Contact forces on a line: energy bounds for AAB, AAC and AABC with masses 1 : 1 : 2

Particles on a continuous line, at zero total momentum, have H = Σpᵢ²/2mᵢ − Σgᵢⱼ δ(xᵢ − xⱼ), with ħ = 1, masses m_A = 1, m_B = 1 and m_C = 2, and couplings g_AA = 0, g_AB = 1, g_AC = 4 and g_BC = 0. Like particles are bosons. Bound the bottom E of the spectrum of AAB, AAC and AABC, and test its stability.

Bounds given as decimals are rounded outwards (lower ones down, upper ones up), and decimal values of ε down. Percentages come from the printed numbers.

Pairs. If the kinetic energy is shared out as Σaᵢⱼpᵢⱼ², with pᵢⱼ conjugate to xᵢ − xⱼ, each attractive pair contributes at least −g²/4a. With μ the reduced mass, the naive a = 1/[2μ(N − 1)], for N particles, drops the pairs' overall motion, and Hall and Post's a = (mᵢ + mⱼ)/(2μΣm) does not. Their optimized version also mixes spectators' momenta into each pᵢⱼ (particles are numbered alphabetically). Percentages are gaps to the best upper bound, relative to its size.
For AAB, the attractive pairs AB get a = 1/2 and E ≥ 2 × (−1/2) = −1 (93%), or a = 2/3 and E ≥ 2 × (−3/8) = −3/4 (44%). With p₁₃ = (p₁ − p₃)/2 − (19/82)p₂, the shares can be a = 0.9325, rounded down, and E ≥ −0.5362 (3.3%).
For AAC, the attractive pairs AC get a = 3/8 and E ≥ 2 × (−32/3) = −64/3 (97%), or a = 9/16 and E ≥ 2 × (−64/9) = −128/9 (31%). With p₁₃ = (p₁ − p₃)/2 − (21/64)p₂, the shares can be a = 0.7281, rounded down, and E ≥ −10.99 (1.6%).
For AABC, the attractive pairs AB and AC get a = (1/3, 1/4) and E ≥ 2 × (−3/4) + 2 × (−16) = −67/2 (180%), or a = (2/5, 9/20) and E ≥ 2 × (−5/8) + 2 × (−80/9) = −685/36 (59%). With p₁₃ = (p₁ − p₃)/2 + (300/913)p₂ + (661/1826)p₄ and p₁₄ = (p₁ − p₄)/2 − (123/380)p₂ − (31/190)p₃, the shares can be a = (0.3924, 0.7195), rounded down, and E ≥ −12.40 (3.8%).

Orderings. Cut space into the orderings of the particles, and split each contact's g into shares y and y′ for the two orderings that meet there. In one ordering, give the particles numbers u that step up by y from left to right. Completing the squares |∂ᵢΨ + 2mᵢuᵢΨ|², with Σmu shifted to 0, absorbs those shares and leaves the energy ε = −2[Σmu² − (Σmu)²/Σm], so E ≥ min ε. One choice is y = g/2. Another is Barta's, 2mᵢuᵢ = −∂ᵢ ln ψ for ψ = exp(−Σκᵢⱼ|xᵢ − xⱼ|) with κ = μg, and then ε is ψ's local energy. Mirror images are counted together.
For AAB, κ = 0 (AA) and 1/2 (AB).
ordering | ε for y = g/2 | 2mu from ψ | its ε
AAB | −1/3 | −1/2, −1/2, 1 | −3/4
ABA | −1 | −1/2, 0, 1/2 | −1/4
Halving is limited by ABA, where u = (0, 1/2, 1) and E ≥ −2[5/4 − (3/2)²/3] = −1 (93%). Barta's choice is limited by AAB, and gives E ≥ −3/4 (44%).
For AAC, κ = 0 (AA) and 8/3 (AC).
ordering | ε for y = g/2 | 2mu from ψ | its ε
AAC | −8 | −8/3, −8/3, 16/3 | −128/9
ACA | −16 | −8/3, 0, 8/3 | −64/9
Halving is limited by ACA, where u = (0, 2, 4) and E ≥ −2[24 − 8²/4] = −16 (48%). Barta's choice is limited by AAC, and gives E ≥ −128/9 (31%).
For AABC, κ = 0 (AA), 1/2 (AB), 8/3 (AC) and 0 (BC).
ordering | ε for y = g/2 | 2mu from ψ | its ε
AABC | −3/5 | −19/6, −19/6, 1, 16/3 | −635/36
AACB | −48/5 | −19/6, −19/6, 16/3, 1 | −635/36
ABAC | −16 | −19/6, 0, −13/6, 16/3 | −521/36
ABCA | −38/5 | −19/6, 0, 0, 19/6 | −361/36
ACAB | −26 | −19/6, 0, 13/6, 1 | −283/36
BAAC | −58/5 | −1, −13/6, −13/6, 16/3 | −443/36
Halving is limited by ACAB, where u = (0, 2, 4, 9/2) and E ≥ −2[177/4 − (25/2)²/5] = −26 (118%). Barta's choice is limited by AABC, and gives E ≥ −635/36 (48%).

Best shares. Maximizing min ε, with y + y′ ≥ g at each contact, is a convex problem, whose solution is rounded here. The last column compares its multipliers with the orderings' probabilities in the best one-term trial state, each rounded so that they add up to 1. For AAB:
ordering | y | ε | probability
AAB | 0, 0.634 | −0.5360 | 0.634 / 0.558
ABA | 0.366, 0.366 | −0.5359 | 0.366 / 0.442
So E ≥ −0.5360, and with six decimals in y, E ≥ −0.5359 (3.2%, 0.05 s).
For AAC:
ordering | y | ε | probability
AAC | 0, 2.34 | −10.96 | 0.586 / 0.532
ACA | 1.66, 1.66 | −11.03 | 0.414 / 0.468
So E ≥ −11.03, and with six decimals in y, E ≥ −10.99 (1.6%, <0.01 s).
For AABC:
ordering | y | ε | probability
AABC | 0, 1.82, 0.58 | −12.14 | 0.055 / 0.049
AACB | 0, 2.4, −0.58 | −12.14 | 0.238 / 0.203
ABAC | 1.32, −0.82, 2.18 | −12.10 | 0.093 / 0.080
ABCA | 1.66, 0, 1.82 | −12.13 | 0.130 / 0.131
ACAB | 1.66, 1.6, −0.66 | −12.09 | 0.287 / 0.333
BAAC | −0.32, 0, 2.34 | −12.11 | 0.197 / 0.204
So E ≥ −12.14, and with six decimals in y, E ≥ −12.12 (1.4%, 0.03 s).

Upper bounds. The state exp(−Σ c × gap between neighbours) is continuous if each rate c depends only on the two groups that the gap separates, and an ordering then has weight Π1/c, as does its mirror image.
For AAB, ψ has c = 1/2 (A|AB) and 1 (B|AA), and the weighted mean of its ε gives E ≤ −1/2. Rates (0.58, 0.92) give −0.5153, and a sum of six such terms gives −0.5193 (0.2 s).
For AAC, ψ has c = 8/3 (A|AC) and 16/3 (C|AA), and the weighted mean of its ε gives E ≤ −32/3. Rates (2.9, 5.1) give −10.78, and a sum of six such terms gives −10.82 (0.1 s).
For AABC, ψ has c = 19/6 (A|ABC), 1 (B|AAC), 16/3 (C|AAB), 19/3 (AA|BC) and 19/6 (AB|AC), and the weighted mean of its ε gives E ≤ −11.71. Rates (3.3, 1.3, 5.4, 5.9, 3.6) give −11.88, and a sum of six such terms gives −11.95 (2.5 s).

Result. The same method bounds the fragments, whose energies are the break-up thresholds. For AAB, −0.5359 ≤ E ≤ −0.5193. The thresholds obey E(AB) ≥ −1/4 and E(AA) ≥ 0, so AAB is stable by at least 0.26. For AAC, −10.99 ≤ E ≤ −10.82. The thresholds obey E(AC) ≥ −16/3 and E(AA) ≥ 0, so AAC is stable by at least 5.4. For AABC, −12.12 ≤ E ≤ −11.95. The thresholds obey E(AAC) ≥ −10.99, E(ABC) ≥ −5.70, E(AC) + E(AB) ≥ −5.59 and E(AAB) ≥ −0.54, and the rest are no lower than the last, so AABC is stable by at least 0.96.